The third gap of the optical superlattice 2.5 cos 4x − 1.5 cos 8x − 4 cos 10x

An atom on the infinite line has H = −d²/dx² + V with V = 2.5 cos 4x − 1.5 cos 8x − 4 cos 10x, of period π, in recoil units. Bound the gap between bands 3 and 4.

Bounds are rounded outwards (lower ones down, upper ones up). Percentages, and bounds on the gap for this V, come from the printed numbers.

V is even, so by Floquet theory gap n lies between the levels aₙ and bₙ that grow out of cos nx and sin nx. Here they are a₃ and b₃, of antiperiod π. Subdividing the period proves V ≥ v = −6.81, against −8 from the amplitudes alone.

a₃ is the second level among cos x, cos 3x, cos 5x, …, where
V cos x = 1.25 cos 3x + 1.25 cos 5x − 0.75 cos 7x − 2.75 cos 9x − 2 cos 11x
V cos 3x = 1.25 cos x − 0.75 cos 5x − 0.75 cos 7x − 0.75 cos 11x − 2 cos 13x
V cos 5x = 1.25 cos x − 0.75 cos 3x − 2 cos 5x + 1.25 cos 9x − 0.75 cos 13x − 2 cos 15x
V cos 7x = −0.75 cos x − 0.75 cos 3x + 1.25 cos 11x − 0.75 cos 15x − 2 cos 17x
V cos 9x = −2.75 cos x + 1.25 cos 5x + 1.25 cos 13x − 0.75 cos 17x − 2 cos 19x
Twice the mean of f(H − E)g, for f and g up to cos 9x, is the matrix

  [1 − E, 1.25, 1.25, −0.75, −2.75]
  [1.25, 9 − E, −0.75, −0.75, 0]
  [1.25, −0.75, 23 − E, 0, 1.25]
  [−0.75, −0.75, 0, 49 − E, 0]
  [−2.75, 0, 1.25, 0, 81 − E]

At E = 9.149 its pivots in Gaussian elimination (exact in sign) are −8.15, 0.0427, 6.75, 3.12 and −18.8. As two are negative, min–max gives a₃ < 9.149. On the omitted waves H − E ≥ q² + v − E, where q ≥ 11 is the wave number. So the Schur complement is at least the matrix minus Σ uuᵀ/(q² + v − E), with u each wave's column of couplings. For the lower bound take E = 9.112:

omitted | u | denominator
cos 11x | (−2, −0.75, 0, 1.25, 0) | 121 − 6.81 − 9.112 = 105.078
cos 13x | (0, −2, −0.75, 0, 1.25) | 169 − 6.81 − 9.112 = 153.078
cos 15x | (0, 0, −2, −0.75, 0) | 225 − 6.81 − 9.112 = 209.078
cos 17x | (0, 0, 0, −2, −0.75) | 289 − 6.81 − 9.112 = 273.078
cos 19x | (0, 0, 0, 0, −2) | 361 − 6.81 − 9.112 = 345.078

The entries that change are
(1, 1): −8.112 − 4/105.078 ≈ −8.150067
(1, 2): 1.25 − 1.5/105.078 ≈ 1.235725
(1, 4): −0.75 + 2.5/105.078 ≈ −0.726208
(2, 2): −0.112 − 0.5625/105.078 − 4/153.078 ≈ −0.143484
(2, 3): −0.75 − 1.5/153.078 ≈ −0.759799
(2, 4): −0.75 + 0.9375/105.078 ≈ −0.741078
(2, 5): 0 + 2.5/153.078 ≈ 0.016332
(3, 3): 13.888 − 0.5625/153.078 − 4/209.078 ≈ 13.865194
(3, 4): 0 − 1.5/209.078 ≈ −0.007174
(3, 5): 1.25 + 0.9375/153.078 ≈ 1.256124
(4, 4): 39.888 − 1.5625/105.078 − 0.5625/209.078 − 4/273.078 ≈ 39.855792
(4, 5): 0 − 1.5/273.078 ≈ −0.005493
(5, 5): 71.888 − 1.5625/153.078 − 0.5625/273.078 − 4/345.078 ≈ 71.864141

The pivots become −8.15, 0.0439, 6.65, 4.60 and 18.0. As only one is negative, a₃ ≥ 9.112.

b₃ is the second level among sin x, sin 3x, sin 5x, …, where
V sin x = −1.25 sin 3x + 1.25 sin 5x + 0.75 sin 7x + 1.25 sin 9x − 2 sin 11x
V sin 3x = −1.25 sin x + 0.75 sin 5x + 3.25 sin 7x − 0.75 sin 11x − 2 sin 13x
V sin 5x = 1.25 sin x + 0.75 sin 3x + 2 sin 5x + 1.25 sin 9x − 0.75 sin 13x − 2 sin 15x
V sin 7x = 0.75 sin x + 3.25 sin 3x + 1.25 sin 11x − 0.75 sin 15x − 2 sin 17x
V sin 9x = 1.25 sin x + 1.25 sin 5x + 1.25 sin 13x − 0.75 sin 17x − 2 sin 19x
Up to sin 9x the matrix is

  [1 − E, −1.25, 1.25, 0.75, 1.25]
  [−1.25, 9 − E, 0.75, 3.25, 0]
  [1.25, 0.75, 27 − E, 0, 1.25]
  [0.75, 3.25, 0, 49 − E, 0]
  [1.25, 0, 1.25, 0, 81 − E]

At E = 8.936 its pivots are −7.94, 0.261, 17.1, 0.0488 and −137. As two are negative, b₃ < 8.936. For the lower bound take E = 8.908:

omitted | u | denominator
sin 11x | (−2, −0.75, 0, 1.25, 0) | 121 − 6.81 − 8.908 = 105.282
sin 13x | (0, −2, −0.75, 0, 1.25) | 169 − 6.81 − 8.908 = 153.282
sin 15x | (0, 0, −2, −0.75, 0) | 225 − 6.81 − 8.908 = 209.282
sin 17x | (0, 0, 0, −2, −0.75) | 289 − 6.81 − 8.908 = 273.282
sin 19x | (0, 0, 0, 0, −2) | 361 − 6.81 − 8.908 = 345.282

The entries that change are
(1, 1): −7.908 − 4/105.282 ≈ −7.94599
(1, 2): −1.25 − 1.5/105.282 ≈ −1.26425
(1, 4): 0.75 + 2.5/105.282 ≈ 0.77375
(2, 2): 0.092 − 0.5625/105.282 − 4/153.282 ≈ 0.06056
(2, 3): 0.75 − 1.5/153.282 ≈ 0.74021
(2, 4): 3.25 + 0.9375/105.282 ≈ 3.25890
(2, 5): 0 + 2.5/153.282 ≈ 0.01631
(3, 3): 18.092 − 0.5625/153.282 − 4/209.282 ≈ 18.06922
(3, 4): 0 − 1.5/209.282 ≈ −0.00717
(3, 5): 1.25 + 0.9375/153.282 ≈ 1.25612
(4, 4): 40.092 − 1.5625/105.282 − 0.5625/209.282 − 4/273.282 ≈ 40.05983
(4, 5): 0 − 1.5/273.282 ≈ −0.00549
(5, 5): 72.092 − 1.5625/153.282 − 0.5625/273.282 − 4/345.282 ≈ 72.06816

The pivots become −7.95, 0.262, 17.1, 0.194 and 26.1. As only one is negative, b₃ ≥ 8.908.

So 0.176 ≤ a₃ − b₃ ≤ 0.241. With other numbers of waves in each sector:

waves | b₃ | a₃ | uncertainty/gap | time
2 | [8.84, 9.20] | [9.096, 9.191] | 222% | 2 ms
3 | [8.86, 9.18] | [9.107, 9.170] | 187% | 2 ms
4 | [8.908, 8.937] | [9.112, 9.151] | 33% | 2 ms
5 | [8.908, 8.936] | [9.112, 9.149] | 32% | 3 ms
6 | [8.908, 8.934] | [9.113, 9.140] | 26% | 2 ms
7 | [8.90957, 8.90975] | [9.114299, 9.114341] | 0.11% | 3 ms
8 | [8.90957, 8.90969] | [9.1143002, 9.1143075] | 0.062% | 2 ms
9 | [8.9095803, 8.9095826] | [9.1143003, 9.1143042] | 0.0030% | 2 ms
10 | [8.9095803, 8.9095823] | [9.1143003, 9.1143035] | 0.0025% | 2 ms
11 | [8.9095803, 8.9095815] | [9.1143004, 9.1143017] | 0.0012% | 2 ms
12 | [8.90958038, 8.90958040] | [9.11430044, 9.11430045] | 1.5×10⁻⁵% | 3 ms

The gap therefore lies in [0.20472004, 0.20472007].

No sum of the steps 4, 8 and 10 takes wave number −3 to 3, so this gap opens only through scattering that includes a backward step.

Changing one amplitude:

amplitude of cos 10x | a₃ − b₃
4 | [−0.205, −0.204]
0 | 0, as the period shortens
−2 | [0.102, 0.103]
−4 | [0.204, 0.205]
−8 | [0.401, 0.402]
−12 | [0.582, 0.583]